Proving the ground-state spin of a dimer of σ-bonded four-orbital ions with seven electrons as the crystal field varies

The cluster has eight orbitals and seven electrons, with model parameters in eV:
- ions A and B: orbitals σ, a, b and c at ε = 0, with a, b and c raised by 0.5; U = 5, J = 0.8
Each atom has Σ εᵢnᵢ + U Σ nᵢ↑nᵢ↓, plus Kanamori's (U − 5J/2)nᵢnⱼ − 2J Sᵢ·Sⱼ + J(c†ᵢ↑c†ᵢ↓cⱼ↓cⱼ↑ + h.c.) for each pair of its orbitals. The hopping −t Σσ (c†ᵢσ cⱼσ + h.c.) has t = 0.4 for A(σ)–B(σ).

Let H(λ) be this Hamiltonian with λ eV added to the levels of A(σ) and B(σ). E(S) is the finite model's lowest energy with seven electrons and total spin S. Which spin is lowest at each point of 0 ≤ λ ≤ 1?

Lower bounds are rounded down (after a tiny safety margin that can shift even round values), intervals where the spin is proved are rounded inwards, and those that contain a crossing outwards. Percentages come from the printed intervals.

Values on a grid prove nothing in between, but each E is a minimum of functions linear in λ, and so is concave. It therefore lies above the chord through any two lower bounds, between their points, and below the straight line ⟨H(λ)⟩ of any one trial state, whose slope is that state's occupation of the raised orbitals. The lower bounds below come from verified Cholesky factorizations (the numbers of multiplets are 2352 for S = 1/2 and eight for S = 7/2; 12 s in all), and the lines from the lowest state at each point, rounded upwards.

λ | E(1/2) ≥ | line above E(1/2) | E(7/2) ≥ | line above E(7/2) | other spins ≥
0 | 25.8288 | 25.8289 + 1.9994λ | 25.8999 | 25.9001 + 2.0001λ | 25.8424
0.15 | 26.1287 | 25.8289 + 1.9993λ | 26.1499 | 26.0001 + 1.0001λ | 26.1424
0.2 | 26.2287 | 25.8289 + 1.9993λ | 26.1999 | 26.0001 + 1.0001λ | 26.2423
0.4 | 26.6285 | 25.829 + 1.9991λ | 26.3999 | 26.0001 + 1.0001λ | 26.4816
1 | 27.2564 | 26.2565 + 1.0001λ | 26.9999 | 26.0001 + 1.0001λ | 27.0816

Between λ = 0.15 and 0.2, the chord under E(7/2) minus the line 25.8289 + 1.9993λ above E(1/2) goes from 0.021105 to −0.02886, which gives S = 1/2 from 0.15 up to 0.17111. Between λ = 0.2 and 0.15, the chord under E(1/2) minus the line 26.0001 + 1.0001λ above E(7/2) goes from 0.02858 to −0.021415, which gives S = 7/2 from 0.2 down to 0.17142. The points were chosen one at a time, each near the middle of a long stretch that was still open. Using every interval's chords and the lines from its two ends, they decide this much:

point added | proved | share of the range left open
0 and 1 | S = 1/2 on (0, 0.01); S = 7/2 on (0.66, 1) | 65%
0.4 | S = 1/2 on (0, 0.03); S = 7/2 on (0.27, 1) | 24%
0.2 | S = 1/2 on (0, 0.142); S = 7/2 on (0.172, 1) | 3.0%
0.15 | S = 1/2 on (0, 0.17111); S = 7/2 on (0.17142, 1) | 0.031%

The doublet and the octet cross somewhere in 0.17111 ≤ λ ≤ 0.17142. At λ = 0.15 their lines' slopes are 1.9993 and 1.0001, so raising λ favours the octet.